Ground state of 6 logarithmic charges on the real line

6 classical unit charges move on the real line, with the pair energy −ln|x − x′|. Each also has the energy U(x) = x²/2, from a harmonic trap. Find the lowest energy E₀, and how close small clusters come to it from below.

Bounds are rounded outwards (lower ones down, upper ones up). Gaps come from the printed bounds.

With the order fixed, every term is convex, so the energy lies above its tangent plane and a stationary point is that sector's minimum. Following Stieltjes, let y = Π(x − x_i). The force on x_i from the other mobile charges is y″/(2y′), and must equal U′ = x. So y″ + (−2x)y′ vanishes at all 6 zeros of y, and is a multiple of y. The leading power fixes the factor as −12.

The operator acts as x² ↦ −4x² + 2, x⁴ ↦ −8x⁴ + 12x², x⁶ ↦ −12x⁶ + 30x⁴. Matching powers from the top, each coefficient is the one before times −15/2, −3/2, −1/6, so y is proportional to the Hermite polynomial 8x⁶ − 60x⁴ + 90x² − 15, with zeros at −2.351, −1.336, −0.436, 0.436, 1.336, 2.351.

The energy needs only symmetric functions. The discriminant Π(x_i − x_j)² is 2·3⁹·5⁵, while Σx² = 15. So
E₀ = 7.5 − 0.5 ln 2 − 4.5 ln 3 − 2.5 ln 5,
which lies between −1.813924 and −1.813923.

Cluster bounds, for comparison. Averaging over all subsets of m charges, E is 30/(m(m − 1)) times the mean energy of a subset in the weaker field tU, with t = (m − 1)/5. The same equation gives a subset's minimum. The last column is the gap per pair, relative to the unit coupling.
m | t | polynomial | best positions | minimum | factor | lower bound | gap
2 | 1/5 | 2x² − 5 | −1.581, 1.581 | −0.65129 | 15 | −9.770 | 53%
3 | 2/5 | 4x³ − 15x | −1.936, 0, 1.936 | −1.17578 | 5 | −5.879 | 27%
4 | 3/5 | 12x⁴ − 60x² + 25 | −2.131, −0.677, 0.677, 2.131 | −1.56669 | 5/2 | −3.917 | 14%
5 | 4/5 | 64x⁵ − 400x³ + 375x | −2.259, −1.072, 0, 1.072, 2.259 | −1.78723 | 3/2 | −2.681 | 5.8%